Error bounds on the electron repulsion of BCl

BCl has a bond of 1.72 Å, with z pointing from B to Cl. Ĥ is the Coulomb Hamiltonian of 10 electrons (12 more are frozen) in 8 orbitals: 5σ² 6σ² 2π⁴ 7σ² of Hartree–Fock (RHF) in cc-pVTZ, and the 3 virtual combinations closest to the STO-3G space. Its rounded integrals define a finite-basis problem, not the continuum one. Energies are in mEh, with totals counted from E(RHF) = −484.156 Eh. The Fock levels are 5σ −1159 (86% on Cl), 6σ −668 (70% on Cl), 2π −523 (93% on Cl), 7σ −380 (89% on B), 3π 171 (93% on B) and 8σ 455 (67% on B). Percentages are uncertified weights of orbitals on atoms and, below, of vectors in excitations i → a of the RHF determinant (only the largest are listed).

ψ is the lowest of 328 ¹A₁ states (in C₂v), and A is the electron repulsion, Σ1/r_ij over pairs of the 10 active electrons (in Eh). Operators are projected on these states. Atomic orbitals are the valence STO-3G functions, projected on the active orbitals and Löwdin-orthogonalized. Enclose ⟨A⟩ in ψ from the means E, a and standard deviations σ, Δ of Ĥ, A in trial states φ: configuration interaction truncated by excitation rank. A sharp floor under the second level may be used. Bounds are rounded outwards. Widths are taken from the printed bounds; other table entries, intermediate steps and diagnostics use unrounded values.

As an exception, ratios quoted in the text come from the printed numbers. Bounds on sin θ and the margin after ± are rounded up, and the worst-case cos θ down.

On the ¹A₁ states, verified factorizations give A₋ = 15.56 ≤ A ≤ A₊ = 20.41. The determinant's Δ² = 0.742² is 40% 7σ → 8σ, 28% 2π → 3π and 21% 5σ → 8σ, and its σ² = 231² is 19% 6σ 2π → 3π 8σ, 15% 7σ² → 3π² and 11% 6σ² → 8σ². The second ¹A₁ level (86% 2π → 3π), rounded down, is β = 302. A verified Cholesky factorization of Ĥ − β plus a rank-one term proves that only ψ lies below it (this step needs the whole matrix, and is not timed below).

Write ψ = φ cos θ + χ sin θ, with χ ⊥ φ. Any admixture of levels above β adds to the spread of φ's energy, so (Temple, Eckart) tan θ ≤ σ/(β − E), which for CISD is 76.30/(302 + 47.6): at worst, sin θ = 0.2133 and cos θ = 0.9769. If B ⪰ 0 has mean b in φ, Cauchy–Schwarz gives ⟨B⟩ ≥ ⟨ψ|B|φ⟩²/b ≥ (b cos θ − Δ sin θ)²/b for a positive bracket (Weinhold). Here a = 17.304 and Δ = 0.6977. For B = A − 15.56 the bracket is 1.744×0.9769 − 0.6977×0.2133 = 1.555, so ⟨A⟩ ≥ 15.56 + 1.555²/1.744 ≈ 16.94. For B = 20.41 − A the bracket is 3.106×0.9769 − 0.6977×0.2133 = 2.885, so ⟨A⟩ ≤ 20.41 − 2.885²/3.106 ≈ 17.8. Without Δ, the bound a ± (A₊ − A₋) sin θ = 17.304 ± 1.04 is 2.6 times as wide.

The same steps for each trial state, with the milliseconds taken to find it, give:
φ | dimension | ms | E | σ | a | Δ | sin θ ≤ | lower | upper
RHF | 1 | <0.1 | 0.0 | 231 | 17.379 | 0.742 | 0.609 | 16.10 | 19.15
CISD | 44 | 0.2 | −47.6 | 76.3 | 17.304 | 0.698 | 0.214 | 16.94 | 17.73
CISDT | 127 | 0.7 | −49.1 | 46.0 | 17.305 | 0.689 | 0.130 | 17.10 | 17.54
CISDTQ | 251 | 3 | −50.1 | 11.4 | 17.303 | 0.687 | 0.0325 | 17.256 | 17.351
CISDTQ5 | 309 | 4 | −50.1 | 1.89 | 17.303 | 0.687 | 0.00537 | 17.295 | 17.311

The RHF value, 17.3786, is first excluded by CISDTQ, and CISDTQ5 proves that correlation in this space lowers ⟨A⟩ by 0.067 to 0.084 Eh. The width at CISDTQ5 is 21% of 0.0756, the distance from RHF's 17.3786 to the uncertified true 17.3030.

Diagonalization (uncertified) gives E₀ = −50.09 and ⟨A⟩ = 17.3030, and locates the slack. For some of the trial states, the table compares the bound on sin θ that an exact E₀ would allow with the true value, and then shows what the error χ is made of and how much it changes ⟨A⟩:
φ | E − E₀ | Eckart's √((E − E₀)/(β − E₀)) | true sin θ | χ | unsigned cosine of χ and (A − a)φ | linear term, sin 2θ ⟨χ, Aφ⟩ | ⟨A⟩ − a
CISD | 2.5 | 0.085 | 0.038 | 55% triples | 0.023 | −0.0012 | −0.00087
CISDT | 0.98 | 0.053 | 0.023 | 88% quadruples | 0.088 | −0.0028 | −0.0024
CISDTQ | 0.036 | 0.011 | 0.0034 | 91% 5-fold excitations | 0.00094 | −4.4×10⁻⁶ | 6.9×10⁻⁷
CISDTQ5 | 0.00074 | 0.0015 | 0.00041 | 95% 6-fold excitations | 0.016 | −8.8×10⁻⁶ | −8.8×10⁻⁶

At CISDT, the bound on sin θ is 5.7 times the truth: it allows for an error only 352 above E₀, while the root-mean-square excitation is 2010. For CISDT, (A − a)φ is 85% singles and χ mainly quadruples, and taking the two as parallel overstates the linear term 11-fold.

With CISDTQ5's sin θ ≤ 0.00537, other observables are bounded too:
observable | range | RHF | a | Δ | lower | upper
mean square charge of Cl, (n − 7)², where n counts the electrons in its valence atomic orbitals | [0, 25] | 0.716 | 0.564 | 0.762 | 0.555 | 0.573
kinetic energy, ½Σp² over the 10 active electrons (in Eh) | [13.9, 25.8] | 20.613 | 20.594 | 1.65 | 20.575 | 20.612

Varying B–Cl, with new orbitals, CISDTQ5 gives:
B–Cl | β − E | σ | sin θ ≤ | range | a | Δ | lower | upper
1.50 Å | 416 | 2.61 | 0.00627 | [16.15, 21.07] | 17.891 | 0.618 | 17.883 | 17.900
1.72 Å | 352 | 1.89 | 0.00537 | [15.56, 20.41] | 17.303 | 0.687 | 17.295 | 17.311
2.00 Å | 280 | 0.838 | 0.00300 | [14.95, 19.64] | 16.7250 | 0.731 | 16.7205 | 16.7294
2.30 Å | 218 | 0.892 | 0.00410 | [14.42, 18.95] | 16.234 | 0.741 | 16.228 | 16.241
2.80 Å | 150 | 0.827 | 0.00552 | [13.64, 18.07] | 15.600 | 0.733 | 15.591 | 15.608

So ⟨A⟩ falls at each step from 1.50 Å to 2.80 Å.